Ground-state bootstrap of a double well coupled to three harmonic modes

On the whole of ℝ⁴, with ħ = 1, H = ½(p_x² + p_y² + p_z² + p_w²) + V and
  V = 0.25(x² − 1)² + 2(y − x)² + 3(z − x)² + 0.25w² + 0.5x²w².
Bound the ground energy E₀ on both sides.

Bounds, including derived ones, are rounded outwards (lower ones down, upper ones up). Widths, growth factors and percentages come from the printed numbers, and keep two significant digits.

Expanded, V = 0.25x⁴ + 0.5x²w² + 4.5x² − 4xy − 6xz + 2y² + 3z² + 0.25w² + 0.25. The ground state is invariant under w → −w and (x, y, z) → (−x, −y, −z). The partial derivatives of V are
  V_x = x³ + xw² + 9x − 4y − 6z
  V_y = −4x + 4y
  V_z = −6x + 6z
  V_w = x²w + 0.5w
Stationarity, ⟨[H, O]⟩ = 0, gives
  O = xp_x: ⟨p_x²⟩ = ⟨x⁴⟩ + ⟨x²w²⟩ + 9⟨x²⟩ − 4⟨xy⟩ − 6⟨xz⟩
  O = yp_y: ⟨p_y²⟩ = −4⟨xy⟩ + 4⟨y²⟩
  O = zp_z: ⟨p_z²⟩ = −6⟨xz⟩ + 6⟨z²⟩
  O = wp_w: ⟨p_w²⟩ = ⟨x²w²⟩ + 0.5⟨w²⟩
  O = xp_y − yp_x: −⟨x³y⟩ − ⟨xyw²⟩ − 4⟨x²⟩ − 5⟨xy⟩ + 4⟨y²⟩ + 6⟨yz⟩ = 0
  O = xp_z − zp_x: −⟨x³z⟩ − ⟨xzw²⟩ − 6⟨x²⟩ − 3⟨xz⟩ + 4⟨yz⟩ + 6⟨z²⟩ = 0
So E₀ = ⟨ε⟩, with ε = 0.75x⁴ + 1.5x²w² + 9x² − 8xy − 12xz + 4y² + 6z² + 0.5w² + 0.25.

Every state has ⟨O†O⟩ ≥ 0, and the ground state also has ⟨O†[H, O]⟩ ≥ 0, as O cannot lower its energy. For O = ∂_x + W, with a polynomial W, these are ⟨P⟩ ≥ 0 and ⟨N⟩ ≥ 0, where
  P = xV_x + W² − W_x, N = ½V_xx − 2WV_x + 0.5|∇W|², and likewise in the other variables.

From below:
  O = ∂_x + 2.6x − 1.1y − 1.4z: P₁ = x⁴ + x²w² + 15.76x² − 9.72xy − 13.28xz + 1.21y² + 3.08yz + 1.96z² − 2.6
  O = ∂_y − 1.1x + 1.6y − 0.4z: P₂ = 1.21x² − 7.52xy + 0.88xz + 6.56y² − 1.28yz + 0.16z² − 1.6
  O = ∂_z − 1.4x − 0.4y + 2z: P₃ = 1.96x² + 1.12xy − 11.6xz + 0.16y² − 1.6yz + 10z² − 2
  O = ∂_w + 0.7w: P₄ = x²w² + 0.99w² − 0.7
  ε − 0.5P₁ − 0.5P₂ − 0.48P₃ − 0.5P₄ = 0.25x⁴ + 0.5x²w² − 0.4258x² + 0.0824xy − 0.232xz + 0.0382y² − 0.132yz + 0.14z² + 0.005w² + 3.66
This equals 3.35 + 0.005w² + 0.5x²w² + Σ vᵀGv, where the positive pivots of G's Gaussian elimination show that it is a sum of squares:
  v = (x², 1), G = [0.25, −0.2744; −0.2744, 0.31], pivots ≈ 0.25, 0.0088
  v = (z, y, x), G = [0.14, −0.066, −0.116; −0.066, 0.0382, 0.0412; −0.116, 0.0412, 0.123], pivots ≈ 0.14, 0.0071, 0.0012
Hence E₀ ≥ 3.35.

Give weight 1 to x and w and weight 2 to y, z and each momentum. Both conditions, for all O up to a total weight, and stationarity, for products of two such O, form a semidefinite program in the moments. Its least and greatest ⟨H⟩ bound E₀, and its duals are checked exactly. The width between the bounds is relative to the zero-point energy, E₀ − min V ≈ 3.80.

constraints | free moments | lower | upper | width | seconds
⟨V⟩ with position moments only | 10 | 0 | none | — | 0.08
weight 2, without ⟨O†[H, O]⟩ ≥ 0 | 9 | 3.43 | none | — | 0.1
weight 2 (12 operators) | 9 | 3.43 | 4.21 | 0.21 | 0.2
weight 3 (28 operators) | 36 | 3.7880 | 3.852 | 0.017 | 0.4
weight 4 (72 operators) | 77 | 3.795797 | 3.79633 | 1.4×10⁻⁴ | 4
weight 5 (144 operators) | 226 | 3.79586481 | 3.7958663 | 3.9×10⁻⁷ | 59

Trial states give E₀ ≤ 4.402 (Hartree product) and E₀ ≤ 3.79586524 (15 oscillator states a variable). The bootstrap's upper bound passes the first at weight 2.

With constraints left out at weight 4, each bound's distance from the opposite end of the best interval, [3.79586481, 3.79586524], grows by the factor in brackets:

restriction | lower | upper
no product of two momenta | 3.7947 (×17) | 3.8000 (×8.9)
no O above weight 2 mixes variables | 3.749 (×690) | 4.00 (×440)
no O above weight 2 mixes three variables | 3.795777 (×1.3) | 3.79676 (×1.9)
no O of weight 4 acts on x | 3.7920 (×57) | 3.815 (×41)
no O of weight 4 acts on y | 3.79550 (×5.4) | 3.7988 (×6.3)

The same constraints bound other means. The further columns are uncertified.

mean of | certified at weight 4 | a loose optimum at weight 2, without ⟨O†[H, O]⟩ ≥ 0 | Hartree product state
x² | [0.4457, 0.4472] | 1.08 | 0.16
y² | [0.5376, 0.5391] | 1.15 | 0.25
z² | [0.5086, 0.5101] | 1.13 | 0.21
w² | [0.5370, 0.5384] | 0.71 | 0.62
xy | [0.3237, 0.3252] | 0.95 | 0.0024
z²w² | [0.24582, 0.24661] | not fixed | 0.13
y²w² | [0.26314, 0.26388] | not fixed | 0.16
x⁴ | [0.5324, 0.5342] | 1.17 | 0.076
p_x² | [1.42747, 1.42780] | 1.32 | 1.59

The covariance of x and y is in [0.3237, 0.3252], so they are correlated. The variance of y is at least 0.537, so the dipole sum rule makes its polarizability at least 4 × 0.537² ≥ 1.153. A Gaussian with variances 0.16, 0.25, 0.2 and 0.62 gives E₀ ≤ 4.402, above the best upper bound by 16% of the zero-point energy.